A one-dimensional mixture of two Bose gases and one Fermi gas with contact repulsion

Spinless particles fill an infinite line, with ħ = 1, total density 1 and pair potentials λc δ(x − x′). We bound the ground-state energy per particle, E, at λ = 0.05, 0.1, 0.5 and 5.

Species | Density | Mass | c with A | c with B | c with C
A (boson) | 0.1 | 1 | 2 | 2 | 1
B (boson) | 0.8 | 1 | 2 | 2 | 4
C (fermion) | 0.1 | 1 | 1 | 4 | –

Bounds on E and e(γ) are rounded outwards (lower ones down, upper ones up). Gaps come from the printed numbers.

A Lieb–Liniger gas of density n, inverse mass μ and coupling g has the energy density μn³e(γ)/2, with γ = g/(μn). Here e rises from γ at weak coupling to π²/3, and is enclosed from its integral equation, at the unrounded γ. The lowest state of any symmetry is bosonic, so this is a lower bound for any set of species that share μ and g. Split H into such pieces, where the μ's of those that hold a species add to at most its 1/mass, and the g's of those that hold a pair to at most its λc. The pieces' energies add to a lower bound. Like fermions never meet, so their coupling counts as ∞.

λ | Piece | n | μ | g | γ | e(γ) ≥ | Energy
0.05 | ABC | 1 | 0.44 | 0.05 | 0.114 | 0.09821 | 0.02161
0.05 | AB | 0.9 | 0.56 | 0.05 | 0.0992 | 0.08658 | 0.01767
0.05 | C | 0.1 | 0.56 | ∞ | ∞ | 3.289 | 0.00092
So E ≥ 0.0402. Unused coupling: BC 0.15.
0.1 | ABC | 1 | 0.51 | 0.1 | 0.196 | 0.1617 | 0.04123
0.1 | AB | 0.9 | 0.49 | 0.1 | 0.227 | 0.1842 | 0.03290
0.1 | C | 0.1 | 0.49 | ∞ | ∞ | 3.289 | 0.00081
So E ≥ 0.0749. Unused coupling: BC 0.3.
0.5 | ABC | 1 | 0.53 | 0.5 | 0.943 | 0.6111 | 0.1619
0.5 | AB | 0.9 | 0.47 | 0.5 | 1.18 | 0.7251 | 0.1242
0.5 | C | 0.1 | 0.47 | ∞ | ∞ | 3.289 | 0.0008
So E ≥ 0.286. Unused coupling: BC 1.5.
5 | ABC | 1 | 0.6 | 5 | 8.33 | 2.177 | 0.6531
5 | AB | 0.9 | 0.4 | 5 | 13.9 | 2.526 | 0.3683
5 | C | 0.1 | 0.4 | ∞ | ∞ | 3.289 | 0.0007
So E ≥ 1.022. Unused coupling: BC 15.

From above, a group of species shares one Lieb–Liniger wavefunction, with μ averaged over its particles and g over its pairs. Groups that overlap are independent, and add the mean field λc n n′ for each two of their species. Separate domains divide the line; n is then the density inside one, and its energy is weighted by its share.

λ | Group | Domain (share) | n | μ | g | γ | e(γ) ≤ | Energy
0.05 | AB | 1 (1) | 0.9 | 1 | 0.1 | 0.111 | 0.09620 | 0.03506
0.05 | C | 1 (1) | 0.1 | 1 | ∞ | ∞ | 3.290 | 0.00165
Mean field adds 0.01650, so E ≤ 0.0533.
0.1 | A | 1 (0.31) | 10/31 | 1 | 0.2 | 0.620 | 0.43745 | 0.00228
0.1 | C | 1 (0.31) | 10/31 | 1 | ∞ | ∞ | 3.2899 | 0.01712
0.1 | B | 2 (0.69) | 80/69 | 1 | 0.2 | 0.173 | 0.14402 | 0.07744
Mean field adds 0.00323, so E ≤ 0.1001.
0.5 | A | 1 (0.23) | 10/23 | 1 | 1 | 2.30 | 1.151 | 0.0109
0.5 | C | 1 (0.23) | 10/23 | 1 | ∞ | ∞ | 3.290 | 0.0311
0.5 | B | 2 (0.77) | 80/77 | 1 | 1 | 0.963 | 0.6208 | 0.2680
Mean field adds 0.0217, so E ≤ 0.332.
5 | AB | 1 (0.88) | 45/44 | 1 | 10 | 9.78 | 2.296 | 1.0807
5 | C | 2 (0.12) | 5/6 | 1 | ∞ | ∞ | 3.290 | 0.1142
So E ≤ 1.195.

Method | λ = 0.05 | λ = 0.1 | λ = 0.5 | λ = 5
E ≥, pieces of one species (0.02 s per λ) | 0.0294 | 0.0536 | 0.196 | 0.633
E ≥, pieces of up to two species (0.05 s) | 0.0367 | 0.0676 | 0.255 | 0.873
E ≥, pieces of up to three species (0.06 s) | 0.0402 | 0.0749 | 0.286 | 1.022
E ≤, all independent | 0.0540 | 0.1027 | 0.442 | 3.084
E ≤, one group | 1.6450 | 1.6450 | 1.645 | 1.645
E ≤, all apart | 0.0689 | 0.1156 | 0.373 | 1.195
E ≤, best grouping | 0.0533 | 0.1001 | 0.332 | 1.195
best gap/upper bound | 25% | 25% | 14% | 14%